Building a superpotential for the cut-off Coulomb potential, one function at a time

In the continuum in three dimensions, H = −½∇² + V(r) in atomic units, with V(r) = −1/(r + 0.5). Bound the lowest level E with ℓ = 0 and with ℓ = 1 by factorizing H. Errors are relative to the binding energy.

Bounds are rounded outwards (lower ones down, upper ones up). Errors come from the printed numbers, unless stated otherwise.

For ℓ = 0 and any φ(r), let A = d/dr − 1/r + φ. On reduced radial functions H = ½A†A + L, where L = V + ½(φ′ + 2φ/r − φ²), so E ≥ inf L (Barta), as A†A ≥ 0. If the solution of Au = 0 has a finite norm and energy, it gives the upper bound ⟨L⟩. Maximizing inf L is a convex problem. Of 27 candidate terms, each step adds the one that does best and can be rounded and proved in interval arithmetic, with near ties going to the shorter formula. A few of the others, picked by rank, are compared with it, using unrounded and uncertified optima. The tables give each step's bounds, L at a few radii, and the time to round and prove the lower bound. Errors are measured from the middle of the node count's interval.

1. Alone, r/√(0.25 + r²) leaves an error of 10%. Using a constant instead would make it 1.5 times as large, and using 1/(10 + r) instead would make it 2.5 times as large. With φ = 0.6r/√(0.25 + r²), L = 0.9/√(0.25 + r²) − 1/(0.5 + r) − 0.18r²/(0.25 + r²) − 0.3r²/(0.25 + r²)^(3/2) ≥ −0.27, tightest at r ≈ 2.0. Here u = r exp(−0.6√(0.25 + r²)).
2. Adding r e^(−0.25r²) removes 31% of the error. That gain would be 89% as large with r/(100 + r²), under 1% with 1/√r and under 1% with a constant. With φ = 0.65r/√(0.25 + r²) − 0.07r e^(−0.25r²), L = 0.975/√(0.25 + r²) − 1/(0.5 + r) − 0.21125r²/(0.25 + r²) − 0.325r²/(0.25 + r²)^(3/2) − 0.105e^(−0.25r²) + 0.0175r²e^(−0.25r²) + 0.0455r²e^(−0.25r²)/√(0.25 + r²) − 0.00245r²e^(−0.5r²) ≥ −0.262, tightest at r ≈ 1.5 and 4.3. Here u = r exp(−0.65√(0.25 + r²) − 0.14e^(−0.25r²)).
3. Adding r/(25 + r²) removes 17% of the error. That gain would be about as large with r/√(25 + r²), under 1% with 1/√r and under 1% with a constant. With φ = 0.6r/√(0.25 + r²) − 0.05r e^(−0.25r²) + 0.4r/(25 + r²), φ′ = 1.2/(1 + 4r²)^(3/2) + 0.025(r² − 2)e^(−0.25r²) − 0.4(5 + r)(r − 5)/(25 + r²)² and L ≥ −0.259, tightest at r ≈ 1.6 and 4.1.
4. Adding a constant removes 85% of the error. That gain would be 99.8% as large with 1/r. With φ = 0.33r/√(0.25 + r²) + 0.025r e^(−0.25r²) + 2.44r/(25 + r²) + 0.03, φ′ = 0.66/(1 + 4r²)^(3/2) + 0.0125(2 − r²)e^(−0.25r²) − 2.44(5 + r)(r − 5)/(25 + r²)² and L ≥ −0.2467, tightest at r ≈ 1.0 and 3.1.
5. Adding 1/(0.5 + r) removes 81% of the error. That gain would be 82% as large with e^(−0.5r). With φ = −0.115r/√(0.25 + r²) − 0.001r e^(−0.25r²) − 0.03r/(25 + r²) + 0.8146 − 0.4073/(0.5 + r), φ′ = −0.23/(1 + 4r²)^(3/2) + 0.0005(r² − 2)e^(−0.25r²) + 0.03(5 + r)(r − 5)/(25 + r²)² + 1.6292/(1 + 2r)² and L ≥ −0.24495, tightest at r ≈ 2.6.

A validated node count gives −0.24453144 < E < −0.24453143.
step | lower | error | upper | error | L(0.3) | L(1.3) | L(2.4) | L(4) | L(8) | time
1 | −0.27 | 10% | −0.2429 | 0.67% | 0.110 | −0.254 | −0.268 | −0.249 | −0.222 | 20 ms
2 | −0.262 | 7.1% | −0.2429 | 0.67% | 0.124 | −0.258 | −0.253 | −0.261 | −0.247 | 30 ms
3 | −0.259 | 5.9% | −0.2434 | 0.46% | 0.064 | −0.255 | −0.253 | −0.258 | −0.241 | 50 ms
4 | −0.2467 | 0.89% | −0.244453 | 0.032% | −0.2223 | −0.2456 | −0.2459 | −0.2457 | −0.2187 | 80 ms
5 | −0.24495 | 0.17% | −0.2445289 | 0.0010% | −0.2167 | −0.24492 | −0.24495 | −0.24487 | −0.24437 | 0.1 s

Refitting without one term multiplies the final unrounded error by 1.7 (r/√(0.25 + r²)), 1.1 (r e^(−0.25r²)), 1.0 (r/(25 + r²)), 5.1 (a constant) and 4.9 (1/(0.5 + r)). At step 4 the dual optimum (uncertified), the lowest-energy distribution that these terms can't rule out, puts probabilities 0.003, 0.281 and 0.716 at r ≈ 0.136, 1.00 and 3.05. Its ⟨r⟩ ≈ 2.47 and ⟨V⟩ ≈ −0.394 compare with the true 2.62 and −0.393.

For ℓ = 1, L = V + ½(φ′ + 4φ/r − φ²).

1. Alone, a constant leaves an error of 4.3%. Using 1/(20 + r) instead would make it 3.0 times as large, and using e^(−0.05r) instead would make it 3.4 times as large. With φ = 0.41, L = 0.82/r − 0.08405 − 1/(0.5 + r) ≥ −0.1019, tightest at r ≈ 4.8. Here u = r² exp(−0.41r).
2. Adding r/√(25 + r²) removes 84% of the error. That gain would be 98% as large with e^(−0.5r). With φ = 0.325 + 0.105r/√(25 + r²), L = 0.65/r − 0.0528125 − 1/(0.5 + r) + 0.2625/√(25 + r²) − 0.034125r/√(25 + r²) − 0.0055125r²/(25 + r²) − 0.0525r²/(25 + r²)^(3/2) ≥ −0.09832, tightest at r ≈ 3.3 and 8.7. Here u = r² exp(−0.325r − 0.105√(25 + r²)).
3. Adding r/(4 + r²) removes 65% of the error. That gain would be 93% as large with r/√(4 + r²). With φ = 0.17 + 0.236r/√(25 + r²) + 0.337r/(4 + r²), L = 0.34/r − 0.01445 − 1/(0.5 + r) + 0.59/√(25 + r²) − 0.04012r/√(25 + r²) + 0.8425/(4 + r²) − 0.05729r/(4 + r²) − 0.027848r²/(25 + r²) − 0.079532r²/((4 + r²)√(25 + r²)) − 0.118r²/(25 + r²)^(3/2) − 0.3937845r²/(4 + r²)² ≥ −0.09789, tightest at r ≈ 2.7 and 7.1.

A validated node count gives −0.09765562 < E < −0.09765561.
step | lower | error | upper | error | L(1) | L(3.5) | L(5.8) | L(8.9) | L(20) | time
1 | −0.1019 | 4.3% | −0.09731 | 0.35% | 0.0693 | −0.0998 | −0.1014 | −0.0983 | −0.0918 | 6 ms
2 | −0.09832 | 0.68% | −0.097622 | 0.034% | −0.02530 | −0.09830 | −0.09814 | −0.09830 | −0.09705 | 30 ms
3 | −0.09789 | 0.24% | −0.0976532 | 0.0025% | −0.09707 | −0.09775 | −0.09779 | −0.09769 | −0.09367 | 50 ms

At step 3 the dual optimum (uncertified), the lowest-energy distribution that these terms can't rule out, puts probabilities 0.006, 0.230 and 0.764 at r ≈ 1.16, 2.79 and 6.92. Its ⟨r⟩ ≈ 5.94 and ⟨V⟩ ≈ −0.176 compare with the true 6.19 and −0.177.

These factorizations alone put the excitation energy between 0.14663 and 0.14730.